Anharmonic zero-point energy of singlet ClSiBr

In dimensionless normal coordinates q ∈ ℝ³, without rotational and Coriolis terms, model singlet ClSiBr by H = Σωᵢ(pᵢ² + qᵢ²)/2 + V₃ + V₄ + 0.004Σqᵢ⁶, with pᵢ = −i∂ᵢ. In cm⁻¹, ω₁ = 498 (Si–Cl stretch), ω₂ = 391 (Si–Br stretch) and ω₃ = 155 (bend), and

V₃ = −25q₁³ + 8.3q₁²q₂ − 5q₁²q₃ + 5.3q₁q₂² − 10q₁q₂q₃ + 3.3q₁q₃² − 17q₂³ − 7.2q₂²q₃ − 3.3q₃³,
V₄ = 1.7q₁⁴ − q₁²q₂² − 1.3q₁²q₃² + q₂⁴ − 0.22q₂²q₃² + 0.19q₃⁴.

These are the leading terms, rounded, of a fit to B3LYP/def2-TZVPP gradients, and the sextic wall is added by hand. Bound the lowest eigenvalue E. All claims are about this model, not about experiment.

Bounds, including any figure marked "at least", are rounded outwards (lower ones down, upper ones up), and the threshold for t is rounded up. Widths and percentages come from the printed numbers.

The wall is needed. Without it, the potential along q = t(1, 0, 2) is 559t² − 48.2t³ − 0.46t⁴, negative beyond t = 10.6, so a wave packet moved out there has arbitrarily low energy.

The harmonic ground state has energy 522, plus ¾(1.7 + 1 + 0.19) + ¼(−1 − 1.3 − 0.22) = 1.5375 from V₄ and 0.0225 from the wall. So E ≤ 523.56. At second order, V₃'s mean slopes lower this by 33.2²/996 + 21.35²/782 + 11.05²/310 = 2.083, and its three-quantum states by 0.569 (0.314 from q₁³). The result, 520.908, is no bound.

For polynomials Wᵢ(q), ‖(∂ᵢ + Wᵢ)ψ‖² ≥ 0 says that pᵢ² ≥ ∂ᵢWᵢ − Wᵢ². So E ≥ L if the potential plus Σωᵢ(∂ᵢWᵢ − Wᵢ²)/2 − L is a sum of squares. A semidefinite program finds W and a Gram matrix of size 20, which are then made exact and checked. The slack is the distance from L to the best upper bound, 520.930, relative to the 2.63 by which the harmonic state lies above that.

terms in Wᵢ | coefficients | L | slack | time
linear | 12 | 391.8 | 4910% | 100 ms
linear, and qᵢ², qᵢ³ | 18 | 506.6 | 545% | 100 ms
any quadratic (without qᵢ³) | 30 | 514.4 | 248% | 100 ms
cubic in qᵢ and one other mode | 48 | 517.0 | 149% | 100 ms
any cubic | 60 | 520.80 | 4.9% | 200 ms

Ritz's method gives E ≤ 521.489 with up to 2 quanta (10 states), 520.931 with up to 4 quanta (35 states) and 520.930 with up to 6 quanta (84 states). Up to 14 quanta change none of these digits.

The last certificate's largest terms are

W₁ ≈ q₁ − 0.05q₁² − 0.046 − 0.01q₂q₃ + 0.009q₁q₂
W₂ ≈ q₂ − 0.043q₂² − 0.037 − 0.013q₂q₃ − 0.01q₁q₃
W₃ ≈ q₃ − 0.049 − 0.021q₃² − 0.014q₂² − 0.012q₁²

To first order, −25q₁³ calls for 3·(−25)/1494 = −0.050 as the coefficient of q₁² in W₁; the optimum has −0.050. The dual program is a relaxation: it minimizes the energy over moments of q that obey just these inequalities. The next table gives the fall in L when one Wᵢ alone is kept linear, and uncertified moments for linear W / cubic W / the best Ritz state.

mode | loss | ⟨q⟩ | ⟨q²⟩ | ⟨q⁴⟩
1 (498) | 47 | 0.031 / 0.067 / 0.066 | 0.699 / 0.508 / 0.508 | 46.27 / 0.62 / 0.78
2 (391) | 35 | 0.025 / 0.055 / 0.055 | 0.654 / 0.506 / 0.506 | 36.31 / 0.70 / 0.77
3 (155) | 4.8 | 0.060 / 0.072 / 0.072 | 0.796 / 0.508 / 0.508 | 56.33 / 0.77 / 0.78

Of the first row's slack, the second row (one-mode terms) removes 89%, and the fourth (those and pairs of modes) 97%. For this model of singlet ClSiBr, 520.80 ≤ E ≤ 520.930, a width of 0.025% of E. The harmonic value 522 is too high by at least 1.0, and the second-order one is not excluded. With the wall raised from 0.004, the same methods give [520.895, 520.978] (width 0.083) at 0.012 and [521.01, 521.15] (width 0.14) at 0.04.

Gaps and ratios use the printed bounds unless stated. Intermediate decimals and uncertified values are each rounded from full precision. The final lower bound is the row 'any cubic', and needs its whole certificate, not just the terms printed.